Casimir bounds for spins 1 on a strip of 9 edge-sharing triangles

All 11 sites have spin s = 1. H = Σ J Sᵢ·Sⱼ over 19 bonds:
J = 1 on 1–2, 2–3, 3–4, 4–5, 5–6, 6–7, 7–8, 8–9, 9–10, 10–11
J = −1 on 1–3, 2–4, 3–5, 4–6, 5–7, 6–8, 7–9, 8–10, 9–11
Bound E₀, the lowest of its 177,147 energies, by splitting H into solvable pieces.

Bounds are rounded outwards (lower ones down, upper ones up). Gaps, the slack and its shares come from the printed numbers.

If H is a sum of pieces, E₀ is at least the sum of their lowest eigenvalues. S(A) sums the spins on the sites A, so S(A)² = Σ s(s+1) + 2Σ Sᵢ·Sⱼ. Two such spins of sizes a and b, coupled to c (written a ⊗ b → c), have S(A)·S(B) = [c(c+1) − a(a+1) − b(b+1)]/2. Images are under (1 11)(2 10)(3 9)(4 8)(5 7).

Minimizing each bond, E₀ ≥ −10×1×(1 + 1) − 9×1×1 = −29. That would need S₂·S(1,3) = −2×2 = −4, below its minimum −3.

A star is a site with some of its neighbours. A linear program shares the couplings among stars:
  S₂·S(1,3) ≥ −1×(2 + 1) = −3; likewise S₁₀·S(9,11)
  S₄·S(3,5) ≥ −1×(2 + 1) = −3; likewise S₈·S(7,9)
  S₆·S(5,7) ≥ −1×(2 + 1) = −3
  −S₁·S₃ ≥ −1×1 = −1; likewise S₉·S₁₁
  −S₂·S₄ ≥ −1×1 = −1; likewise S₈·S₁₀
  −S₃·S₅ ≥ −1×1 = −1; likewise S₇·S₉
  −S₄·S₆ ≥ −1×1 = −1; likewise S₆·S₈
  −S₅·S₇ ≥ −1×1 = −1
So E₀ ≥ −2×3 − 2×3 − 3 − 2×1 − 2×1 − 2×1 − 2×1 − 1 = −24. Triangles such as S(1,2,3)² gain nothing. Bicliques such as S(1,4)·S(2,3) gain nothing.

Any state's mean energy bounds E₀ from above. A collinear state with 2, 4, 6, 8, 10 down satisfies every bond and gives −19×1 = −19. In a coupled state Sᵢ acts as gᵢS(A) (projection theorem), with g = 1 at first. Joining A to B adds the energy K times the product S(A)·S(B), where K = Σ J gᵢgⱼ over the bonds between them:
  Align S(1,3,5) to 3: g = 1/3, inner bonds −2×1×1 = −2.
  Align S(2,4) to 2: g = 1/2, inner bonds −1×1 = −1.
  Align S(6,8,10) to 3: g = 1/3, inner bonds −2×1×1 = −2.
  Align S(7,9,11) to 3: g = 1/3, inner bonds −2×1×1 = −2.
  S(1,3,5) with S(2,4), 3 ⊗ 2 → 1: product (2 − 12 − 6)/2 = −8, K = 4×1×(1/3)×(1/2) = 2/3, energy −16/3; g scales by (12 − 8)/2 = 2 and −1.
  S(1…5) with S(7,9,11), 1 ⊗ 3 → 4: product (20 − 2 − 12)/2 = 3, K = −1×(1/3)×(2/3) = −2/9, energy −2/3; g scales by (2 + 3)/20 = 1/4 and 3/4.
  S(1…5,7,9,11) with S(6,8,10), 4 ⊗ 3 → 1: product (2 − 20 − 12)/2 = −15, K = −1×(−1/8)×(1/3) + 1×(1/6)×(1/3) + 5×1×(1/4)×(1/3) = 37/72, energy −185/24.
So E₀ ≤ −3×2 − 1 − 16/3 − 2/3 − 185/24 = −497/24, with S = 1.

method | certified E₀ | relative gap to −22.253
19 bonds | ≥ −29.000 | 30%
+ 87 stars | ≥ −24.000 | 7.9%
+ 9 triangles | ≥ −24.000 | 7.9%
+ 8 bicliques | ≥ −24.000 | 7.9%
+ mixtures of S(A)², S(B)², S(A)·S(B) on pairs, ≤ 6 connected sites, stars or bicliques (0.3 s) | ≥ −24.000 | 7.9%
SDP, ⟨O†O⟩ ≥ 0 for O linear in the spins (30 moments, <0.1 s) | ≥ −38.001 | 71%
SDP, O quadratic (820 moments, 0.9 s) | ≥ −22.384 | 0.59%
collinear | ≤ −19.000 | 15%
coupled | ≤ −20.708 | 6.9%
matrix-product state (80 multiplets kept, S = 1, 1 s) | ≤ −22.253 | 0

Uncertified ⟨Sᵢ·Sⱼ⟩, averaged over images, in the matrix-product state (coupled state in brackets): −1.522 (−1.292) on 1–2, 0.977 (1.000) on 1–3, −1.346 (−1.292) on 2–3, 0.926 (1.000) on 2–4, −1.357 (−1.292) on 3–4, 0.933 (1.000) on 3–5, −1.332 (−1.292) on 4–5, 0.925 (0.813) on 4–6, −1.341 (−1.042) on 5–6, 0.931 (0.667) on 5–7. The last split's slack, −22.253 + 24 = 1.747, divides among its pieces by how far their means in that state (from unrounded correlations) exceed their minima:
piece | mean | minimum | share with images
S₄·S(3,5) | −2.69 | −3 | 35%
S₆·S(5,7) | −2.68 | −3 | 18%
S₂·S(1,3) | −2.87 | −3 | 15%
−S₄·S₆ | −0.925 | −1 | 9%
−S₂·S₄ | −0.926 | −1 | 8%
−S₃·S₅ | −0.933 | −1 | 8%
−S₅·S₇ | −0.931 | −1 | 4%
−S₁·S₃ | −0.977 | −1 | 3%